Four estimates tested against bounds for atoms coupled to cavities on a graph of five sites and seven bonds

The bonds ⟨ij⟩ are 1–2, 1–3, 1–4, 2–3, 2–4, 3–4, 4–5. N bosonic excitations hop by −Σ t(bᵢ†bⱼ + bⱼ†bᵢ). On site 5 a two-level atom holds at most one, at energy δ, and elsewhere a cavity holds any number, at energy 0. On which side of the lowest eigenvalue E₀ do the usual estimates from three moments of a state φ fall?
  (a) N = 2; t = 2; δ = 1; φ is built from a configuration of lowest energy
  (b) N = 2; t = 1; δ = −4; φ is spread over all configurations

Bounds are rounded outwards (lower ones down, upper ones up), while estimates and Ritz values are rounded to the nearest. Percentages come from the rounded numbers as printed.

(a) Use the symmetric wavefunction ψ of the N positions, labelled by the sites' occupations. A hop from a site with n bosons then carries a factor n. No off-diagonal element is positive, so by Perron–Frobenius some ground state is nonnegative and has every symmetry. Up to the site permutations (1 2 3) and (1 2), the amplitudes (with their weights) are ψ₁ on 20000 (3), ψ₂ on 11000 (6), ψ₃ on 10010 (6), ψ₄ on 10001 (6), ψ₅ on 00020 (1), ψ₆ on 00011 (2). The weight w counts the configurations that share an amplitude, times N!/Π nᵢ!. H is symmetric for the squared norm Σ wψ², and ⟨H⟩ = Σ wψ(Hψ)/Σ wψ². On the amplitudes, H acts as
  (Hψ)₁ = −8ψ₂ − 4ψ₃
  (Hψ)₂ = −4ψ₁ − 4ψ₂ − 4ψ₃
  (Hψ)₃ = −2ψ₁ − 4ψ₂ − 4ψ₃ − 2ψ₄ − 2ψ₅
  (Hψ)₄ = −2ψ₃ − 3ψ₄ − 2ψ₆
  (Hψ)₅ = −12ψ₃ − 4ψ₆
  (Hψ)₆ = −6ψ₄ − 2ψ₅ + ψ₆

φ = (1, 0, 0, 0, 0, 0) has Hφ = (0, −4, −2, 0, 0, 0) and H²φ = (40, 24, 24, 4, 24, 0). Its means of H, H² and H³ are 0/3, 120/3, −864/3, so its energy is η = 0, with variance σ² = 40 and third central moment κ = −288. In the span of φ and Hφ, the Ritz values are η + y ± √(y² + σ²) with y = κ/(2σ²), here −18/5 ± √(324/25 + 40) ≈ −10.877, 3.677, and φ's squared overlap with the lower state is p = [1 + y/√(y² + σ²)]/2 ≈ 0.253.

For any positive ψ, the lowest level is a weighted average of the entry-by-entry ratios Hψ/ψ, as the overlap of ψ with that nonnegative ground state shows. So the least ratio is a lower bound (Barta), while ⟨H⟩ is an upper bound. ψ = (25, 25, 27, 8, 29, 8) gives Hψ = (−308, −308, −332, −94, −356, −98), with ratios of about −12.32, −12.32, −12.30, −11.75, −12.28, −12.25. The least gives E₀ ≥ −12.32, and ⟨H⟩ = (−23100 − 46200 − 53784 − 4512 − 10324 − 1568)/(1875 + 3750 + 4374 + 384 + 841 + 128) = −5812/473 ≤ −12.2875.

Hence −12.32 ≤ E₀ ≤ −12.2875, a gap of 0.26% of the trial energy's depth below the best unsymmetrized configuration (at 0). Numerically (uncertified) E₀ ≈ −12.2889, so the lower bound has 96% of the slack.

Set against that enclosure, the estimates from φ (with the Ritz values and p unrounded) are
  Weinstein, η − σ: −6.325, above E₀
  Temple, η − σ²/(β − η) with the upper Ritz value for β: −10.877, above E₀
  Davidson, which multiplies the lower Ritz value's gain on η by 2 − p: −19.006, below E₀
  connected moments, η − σ⁴/κ: 5.556, above E₀
Temple's formula has returned the lower Ritz value, an upper bound: it needs a β that is at most the second level. Weinstein's interval η ± σ always holds some level, but here not the lowest.

(b) Now
  (Hψ)₁ = −4ψ₂ − 2ψ₃
  (Hψ)₂ = −2ψ₁ − 2ψ₂ − 2ψ₃
  (Hψ)₃ = −ψ₁ − 2ψ₂ − 2ψ₃ − ψ₄ − ψ₅
  (Hψ)₄ = −ψ₃ − 6ψ₄ − ψ₆
  (Hψ)₅ = −6ψ₃ − 2ψ₆
  (Hψ)₆ = −3ψ₄ − ψ₅ − 4ψ₆

φ = (1, 1, 1, 1, 1, 1) has Hφ = (−6, −6, −7, −8, −8, −8) and H²φ = (38, 38, 48, 63, 58, 64). Its means of H, H² and H³ are −168/24, 1194/24, −8580/24, so η = −7, with σ² = 3/4 and κ = 5/4. The Ritz values are −37/6 ± √(25/36 + 3/4) ≈ −7.369, −4.965, and p ≈ 0.847.

ψ = (11, 11, 19, 43, 28, 45) gives Hψ = (−82, −82, −142, −322, −204, −337), with ratios of about −7.45, −7.45, −7.47, −7.49, −7.29, −7.49. The least gives E₀ ≥ −337/45 ≥ −7.4889, and ⟨H⟩ = (−2706 − 5412 − 16188 − 83076 − 5712 − 30330)/(363 + 726 + 2166 + 11094 + 784 + 4050) ≤ −7.4766.

Hence −7.4889 ≤ E₀ ≤ −7.4766, a gap of 0.35% of the trial energy's depth below the best unsymmetrized configuration (at −4). Numerically E₀ ≈ −7.4769, so the lower bound has 98% of the slack.

Set against that enclosure, the estimates from φ (with the Ritz values and p unrounded) are
  Weinstein: −7.866, below E₀
  Temple: −7.369, above E₀
  Davidson: −7.425, above E₀
  connected moments: −7.450, above E₀